Magnetization steps of spins 1/2 on a ring of 8 linked tetrahedra

All 32 sites have spin s = 1/2. H = Σ J Sᵢ·Sⱼ over 56 bonds:
J = 2 on 1–2, 1–3, 1–4, 2–3, 2–4, 3–4, 5–6, 5–7, 5–8, 6–7, 6–8, 7–8, 9–10, 9–11, 9–12, 10–11, 10–12, 11–12, 13–14, 13–15, 13–16, 14–15, 14–16, 15–16, 17–18, 17–19, 17–20, 18–19, 18–20, 19–20, 21–22, 21–23, 21–24, 22–23, 22–24, 23–24, 25–26, 25–27, 25–28, 26–27, 26–28, 27–28, 29–30, 29–31, 29–32, 30–31, 30–32, 31–32
J = 1 on 1–32, 4–5, 8–9, 12–13, 16–17, 20–21, 24–25, 28–29
Bound the lowest energy E(S) of each total spin. With M the total Sᶻ, which M are provably the ground state's in H − hM?

Bounds on E(S) are rounded outwards (lower ones down, upper ones up). Gaps, steps and percentages come from the printed numbers.

The polarized state has E(16) = 48×0.5 + 8×0.25 = 26. A magnon Σ uᵢS⁻ᵢ lowers this by ε if εuᵢ = Σⱼ J sⱼ(uᵢ − uⱼ). Here Σⱼ J sⱼ is 3.5 on {1,4,5,8,9,12,13,16,17,20,21,24,25,28,29,32} and 3 on {2,3,6,7,10,11,14,15,18,19,22,23,26,27,30,31}, which leads to ε(ε − 4)¹⁶(ε − 5)(ε² − 5ε + 1)²(ε² − 5ε + 2)(ε⁴ − 10ε³ + 27ε² − 10ε + 1/2)² = 0. The largest ε is 5. Magnons are bosons whose hard cores and SᶻSᶻ repulsion (J > 0) only raise the energy, so E(16 − k) ≥ 26 − 5k, and ε is the saturation field. A mode with this ε has u = 1 on {1,5,9,13,17,21,25,29} and −1 on {4,8,12,16,20,24,28,32}, and 0 elsewhere.

For S = 8, split H − 2M into solvable pieces and their symmetry images, whose minima add up to a lower bound. S(A) sums the spins on the sites A, and a ⊗ b → c gives the sizes of two spins and of their sum. M′ is a piece's own M:
  S₁·S₃₂ is least at 1/2 ⊗ 1/2 → 0: −0.75; likewise S₄·S₅, S₈·S₉, S₁₂·S₁₃, S₁₆·S₁₇, S₂₀·S₂₁, S₂₄·S₂₅ and S₂₈·S₂₉
  S(1,2,3,4)² − 2M′ is least at spin 0: 0 − 2×0 = 0 [8 images]
The pieces' fields total 2 on every site. Subtract the squares' s(s+1) terms, 24. The sum is −8×0.75 − 24 = −30, so at M = S, E(S) ≥ −30 + 2S.

A moment bound minimizes ⟨H⟩ requiring only ⟨O†O⟩ ≥ 0 for spin polynomials O of a given degree, and that S² acts as S(S+1) in the moments used. From degree 2 it also uses two facts about a sector's lowest state: ⟨[H, Sᵢ·Sⱼ×Sₖ]⟩ = 0, and ⟨[O, [H, O]]⟩ ≥ 0 for O = Σ c Sᵢ·Sⱼ. At S = 8 the sizes are 25 (<0.1 s) and 2396 (28 s) moments. Certified bounds on E(S), with the pieces retuned for each S:
S | multiplets | magnons ≥ | pieces ≥ | degree 1 ≥ | degree 2 ≥ | trial ≤
15 | 31 | 21.000 | 21.000 | 0.167 | 20.708 | 21.000
14 | 464 | 16.000 | 16.000 | −3.725 | 15.500 | 16.038
13 | 4464 | 11.000 | 11.000 | −7.251 | 10.421 | 11.165
12 | 31,000 | 6.000 | 6.000 | −10.501 | 5.515 | 6.447
11 | 165,416 | 1.000 | 1.000 | −13.501 | 0.874 | 1.959
10 | 704,816 | −4.000 | −4.000 | −16.251 | −3.312 | −2.236
9 | 2,459,664 | −9.000 | −9.000 | −18.751 | −7.032 | −6.089
8 | 7,152,444 | −14.000 | −14.000 | −21.001 | −10.338 | −9.603
7 | 1.8×10⁷ | −19.000 | −16.000 | −23.001 | −13.177 | −12.037
6 | 3.6×10⁷ | −24.000 | −18.000 | −24.751 | −15.670 | −14.281
5 | 6.5×10⁷ | −29.000 | −20.000 | −26.251 | −17.895 | −16.299
4 | 9.7×10⁷ | −34.000 | −22.000 | −27.501 | −19.844 | −18.276
3 | 1.2×10⁸ | −39.000 | −24.000 | −28.501 | −21.497 | −19.985
2 | 1.2×10⁸ | −44.000 | −26.000 | −29.251 | −22.824 | −21.600
1 | 9.4×10⁷ | −49.000 | −28.000 | −29.751 | −23.818 | −23.115
0 | 3.5×10⁷ | −54.000 | −30.000 | −30.001 | −24.449 | −24.430

Relative to the spectrum's width, about 26 + 24.43 = 50.43, the worst gaps to the trial energies are 59% for magnons (at S = 0), 11% for pieces (at S = 0), 41% for degree 1 (at S = 15) and 3.2% for degree 2 (at S = 5).

M = S is lowest wherever its trial energy − hS is below the lower bound − hS′ of every other spin S′. That proves these steps below saturation:
  M = 0 between h = 0 and −23.818 + 24.43 = 0.612
This, at M = 0, spans 12% of the saturation field. The table leaves M = 1, 2, 3, 4, 5, 6, 7, 8, 9, 10, 11, 12, 13, 14 and 15 undecided.